Anticommuting sets for the transverse-field Ising model on an infinite decorated chain of three sites per cell

Each site has a spin ½ with Pauli matrices X, Y, Z, and a string is a product of these. H is the sum of h over all shifts of the site numbers by multiples of 3. Enclose the ground-state energy per cell, e₀, for
  (a) h = −Z₁Z₂ − 4Z₁Z₃ − 4Z₂Z₄ − Z₃Z₄ − 4Z₃Z₆ − 3X₁ − 2X₂ − 3X₃
  (b) h = −Z₁Z₂ − Z₁Z₃ − Z₂Z₄ − Z₃Z₄ − Z₃Z₆ − 2X₁ − 2X₂ − 2X₃
  (c) h = −2Z₁Z₂ + Z₁Z₃ − 2Z₂Z₄ + Z₃Z₄ − 2Z₃Z₆ − 2X₁ − 2X₂ − 4X₃

Bounds are rounded outwards (lower ones down, upper ones up). Percentages come from the rounded numbers as printed.

(a) Giving each term its own lowest eigenvalue, e₀ ≥ −22. After averaging the state over shifts, a string and its shifts have the same mean. These terms anticommute:
  Z₁Z₂ with X₁, X₂
  Z₁Z₃ with X₁, X₃
  Z₂Z₄ with X₂, X₄
  Z₃Z₄ with X₃, X₄
  Z₃Z₆ with X₃, X₆
A sum Σ aP of mutually anticommuting strings squares to Σ a², so it is at least −√(Σ a²). Splitting the terms into such groups,
  −3X₁ − 4Z₁Z₃ ≥ −√(9 + 16) = −5
  −2X₂ − 4Z₂Z₄ ≥ −√(4 + 16) = −2√5
  −3X₃ − 4Z₃Z₆ ≥ −√(9 + 16) = −5
  −Z₁Z₂ − Z₃Z₄ ≥ −2 (term by term)
and e₀ ≥ −12 − 2√5 ≥ −16.4722.

Putting a = ⟨P⟩ gives Σ⟨P⟩² ≤ 1 on any such set. These inequalities can be added with weights, even where the sets overlap. The weighted sets
  2 × {Z₁Z₂, X₁}
  8 × {Z₁Z₃, X₁}
  7 × {Z₂Z₄, X₂}
  1 × {Z₂Z₄, X₄}
  2 × {Z₃Z₄, X₃}
  8 × {Z₃Z₆, X₃}
add up to 2⟨Z₁Z₂⟩² + 8⟨Z₁Z₃⟩² + 8⟨Z₂Z₄⟩² + 2⟨Z₃Z₄⟩² + 8⟨Z₃Z₆⟩² + 11⟨X₁⟩² + 7⟨X₂⟩² + 10⟨X₃⟩² ≤ 28. By Cauchy–Schwarz, with each squared coupling divided by its coefficient in that sum,
  ⟨h⟩² ≤ 28·(1/2 + 16/8 + 16/8 + 1/2 + 16/8 + 9/11 + 4/7 + 9/10) = 14306/55,
so e₀ ≥ −16.1279.

For an upper bound, take these blocks side by side (unnormalized, with Z = 1 on ↑), repeated every three sites:
  6|↑⟩ + |↓⟩ on site 1, with ⟨X₁⟩ = 12/37, ⟨Z₁⟩ = 35/37
  5|↑⟩ + |↓⟩ on site 2, with ⟨X₂⟩ = 5/13, ⟨Z₂⟩ = 12/13
  7|↑⟩ + |↓⟩ on site 3, with ⟨X₃⟩ = 7/25, ⟨Z₃⟩ = 24/25
A term's mean is the product of its parts' means in the blocks. This gives ⟨h⟩ = −(35/37)·(12/13) − 4·(35/37)·(24/25) − 4·(12/13)·(35/37) − (24/25)·(35/37) − 4·(24/25)·(24/25) − 3·(12/37) − 2·(5/13) − 3·(7/25) ≤ −15.1750.

Hence −16.1279 ≤ e₀ ≤ −15.1750, a gap of 6.3% of the trial energy's depth below the spectrum's mean (at 0). A ring of 12 sites gives −15.212 (uncertified).

(b) Term by term, e₀ ≥ −11. Grouping the terms,
  −2X₁ − Z₁Z₂ ≥ −√(4 + 1) = −√5
  −2X₂ − Z₂Z₄ ≥ −√(4 + 1) = −√5
  −2X₃ − Z₁Z₃ ≥ −√(4 + 1) = −√5
  −Z₃Z₄ − Z₃Z₆ ≥ −2 (term by term)
and e₀ ≥ −2 − 3√5 ≥ −8.7083.

The weighted sets
  1 × {Z₁Z₂, X₁}
  2 × {Z₁Z₂, X₂}
  3 × {Z₁Z₃, X₁}
  3 × {Z₂Z₄, X₂}
  2 × {Z₃Z₄, X₃}
  1 × {Z₃Z₄, X₄}
  3 × {Z₃Z₆, X₃}
add up to 3⟨Z₁Z₂⟩² + 3⟨Z₁Z₃⟩² + 3⟨Z₂Z₄⟩² + 3⟨Z₃Z₄⟩² + 3⟨Z₃Z₆⟩² + 5⟨X₁⟩² + 5⟨X₂⟩² + 5⟨X₃⟩² ≤ 15. By Cauchy–Schwarz,
  ⟨h⟩² ≤ 15·(1/3 + 1/3 + 1/3 + 1/3 + 1/3 + 4/5 + 4/5 + 4/5) = 61,
so e₀ ≥ −√61 ≥ −7.8103.

For an upper bound, take these blocks side by side, repeated every three sites:
  7|↑↑⟩ + 2|↑↓⟩ + 3|↓↑⟩ + |↓↓⟩ on sites 2 and 4, with ⟨X₂⟩ = 46/63, ⟨Z₂⟩ = 43/63, ⟨X₄⟩ = 34/63, ⟨Z₄⟩ = 53/63, ⟨Z₂Z₄⟩ = 37/63
  4|↑⟩ + |↓⟩ on site 3, with ⟨X₃⟩ = 8/17, ⟨Z₃⟩ = 15/17
This gives ⟨h⟩ = −(53/63)·(43/63) − (53/63)·(15/17) − 37/63 − (15/17)·(53/63) − (15/17)·(15/17) − 2·(34/63) − 2·(46/63) − 2·(8/17) ≤ −6.9055.

Hence −7.8103 ≤ e₀ ≤ −6.9055, a gap of 13% of the trial energy's depth below the spectrum's mean (at 0). A ring of 12 sites gives −7.006.

(c) Term by term, e₀ ≥ −16. Grouping the terms,
  −2X₁ − 2Z₁Z₂ ≥ −√(4 + 4) = −2√2
  −2X₂ − 2Z₂Z₄ ≥ −√(4 + 4) = −2√2
  −4X₃ − 2Z₃Z₆ ≥ −√(16 + 4) = −2√5
  Z₁Z₃ + Z₃Z₄ ≥ −2 (term by term)
and e₀ ≥ −2 − 4√2 − 2√5 ≥ −12.1290.

The weighted sets
  2 × {Z₁Z₂, X₁}
  1 × {Z₁Z₃, X₃}
  2 × {Z₂Z₄, X₂}
  1 × {Z₃Z₄, X₃}
  2 × {Z₃Z₆, X₃}
add up to 2⟨Z₁Z₂⟩² + ⟨Z₁Z₃⟩² + 2⟨Z₂Z₄⟩² + ⟨Z₃Z₄⟩² + 2⟨Z₃Z₆⟩² + 2⟨X₁⟩² + 2⟨X₂⟩² + 4⟨X₃⟩² ≤ 8. By Cauchy–Schwarz,
  ⟨h⟩² ≤ 8·(4/2 + 1 + 4/2 + 1 + 4/2 + 4/2 + 4/2 + 16/4) = 128,
so e₀ ≥ −8√2 ≥ −11.3138.

For an upper bound, take these blocks side by side, repeated every three sites:
  5|↑⟩ + |↓⟩ on site 1, with ⟨X₁⟩ = 5/13, ⟨Z₁⟩ = 12/13
  4|↑⟩ + |↓⟩ on site 2, with ⟨X₂⟩ = 8/17, ⟨Z₂⟩ = 15/17
  |↑⟩ + 3|↓⟩ on site 3, with ⟨X₃⟩ = 3/5, ⟨Z₃⟩ = −4/5
This gives ⟨h⟩ = −2·(12/13)·(15/17) + (12/13)·(−4/5) − 2·(15/17)·(12/13) + (−4/5)·(12/13) − 2·(−4/5)·(−4/5) − 2·(5/13) − 2·(8/17) − 4·(3/5) ≤ −10.1252.

Hence −11.3138 ≤ e₀ ≤ −10.1252, a gap of 12% of the trial energy's depth below the spectrum's mean (at 0). A ring of 12 sites gives −10.206.